An exciton in a polarizable monolayer in a magnetic field

The Rytova–Keldysh attraction with screening length r₀ = 5 is v = ∫₀^∞ e^(−t) dt/√(r² + 25t²). In excitonic units the relative motion in the continuum plane has H = −½∇² + V, with V = −v + 0.125r² for equal masses and zero pseudomomentum in a field B = 1. Enclose E, the lowest level with angular momentum m = 2.

Bounds are rounded outwards (lower ones down, upper ones up), and coefficients so as to lower each tangent and raise the parabola. Gaps and percentages come from the printed numbers.

On radial functions, with measure r dr, H = −½(d²/dr² + (1/r)d/dr) + 2/r² + V. Near 0, v ≈ 0.2 ln(5.615/r) + 0.04r, and far out v ≈ 1/r − 25/r³. Since V ≥ −1/r, the Coulomb level with no nodes, n = 5/2, gives E ≥ −1²/(2·2.5²) = −2/25. V is convex in 1/r, so it lies above its tangent at r = 2.2, 1.704 − 2.98/r. Hence E ≥ 1.704 − 2.98²/(2·2.5²) ≥ 0.993. V is concave in r², so it lies below the parabola −0.3199 + 0.1385r² that touches at r = 2.3. Its frequency is ω = √0.277, so E ≤ −0.3199 + 3ω ≤ 1.2591.

The positive function ψ = r² (r + 48)^(1248) exp(−26.03r) has
  Hψ/ψ = V − 338.78045 + 0.075/r + 32550.44/(r + 48) − 778128/(r + 48)².
Interval arithmetic shows that this exceeds 1.23 everywhere, so by Barta's theorem E does too.
Some values, each from the unrounded v:
r | r·v | V | tangent | parabola | Hψ/ψ
0.07 | 0.0616 | −0.879 | −40.9 | −0.319 | 1.81
0.2 | 0.135 | −0.670 | −13.2 | −0.314 | 1.31
0.6 | 0.281 | −0.424 | −3.26 | −0.270 | 1.24
1 | 0.379 | −0.254 | −1.28 | −0.181 | 1.25
2 | 0.538 | 0.231 | 0.214 | 0.234 | 1.25
3 | 0.637 | 0.913 | 0.711 | 0.927 | 1.24
6 | 0.793 | 4.37 | 1.21 | 4.67 | 1.54
10 | 0.881 | 12.4 | 1.41 | 13.5 | 3.54

Temple's E ≥ ⟨H⟩ − variance/(ρ − ⟨H⟩) needs a floor ρ under all but one level of m = 2. The tangent at r = 2.6, with n = 7/2, gives 2.441 − 4.753²/(2·3.5²) ≥ 1.518. Counting nodes in a staircase below V gives ρ = 2.23. The trial φ = r² (1 + 1.6r)exp(−1.6r) has Hφ = r² (7.68 − 2.048r)exp(−1.6r) + Vφ, so ⟨H⟩ ≈ 0.7680 − 0.2582 + 0.7910 = 1.3008, the first term being kinetic, with variance 0.134. Subtracting 0.134/0.929 gives E ≥ 1.15.

Lehmann's and Ritz's bounds from r² (1 + αr)exp(−αr), with a geometric sequence of α chosen afresh in each row. The moments (uncertified) are Ritz's, and the variance is that of the mixture with the highest Temple bound. Gaps are relative to the last ⟨v⟩.
functions | first α | ratio | ⟨r⟩ | ⟨v⟩ | variance | lower | upper | gap/⟨v⟩ | seconds, given the α
1 | 1.6 | – | 2.36 | 0.258 | 0.13 | 1.15 | 1.31 | 0.62 | 0.007
2 | 2 | 1.2 | 2.28 | 0.260 | 0.046 | 1.216 | 1.258 | 0.16 | 0.005
3 | 1.4 | 1.2 | 2.31 | 0.257 | 0.023 | 1.231 | 1.251 | 0.078 | 0.007
5 | 1 | 1.3 | 2.30 | 0.258 | 0.013 | 1.2392 | 1.2462 | 0.027 | 0.009
8 | 2 | 1.2 | 2.29 | 0.258 | 5.0e-4 | 1.24380 | 1.24406 | 0.0010 | 0.01
12 | 1 | 1.2 | 2.29 | 0.258 | 4.5e-5 | 1.243999 | 1.244027 | 1.1e-4 | 0.03
17 | 0.6 | 1.2 | 2.29 | 0.258 | 1.4e-6 | 1.2440222 | 1.2440236 | 5.4e-6 | 0.04

So 1.2440222 ≤ E ≤ 1.2440236. Half of the variance comes from r < 2.7 with one function, and from r < 5.5 with 17. Relative to ⟨v⟩, the earlier lower bounds fall short of the best upper one by 513% (Coulomb), 97.3% (tangent) and 5.4% (Barta).

Varying r₀:
r₀ | tangent | parabola | lower | upper
1.75 | 0.881 | 1.1591 | 1.12681 | 1.12685
3.5 | 0.95 | 1.2231 | 1.20294 | 1.20298
5 | 0.993 | 1.2591 | 1.24402 | 1.24403
7 | 1.031 | 1.2929 | 1.28154 | 1.28158
14 | 1.099 | 1.3567 | 1.35012 | 1.35016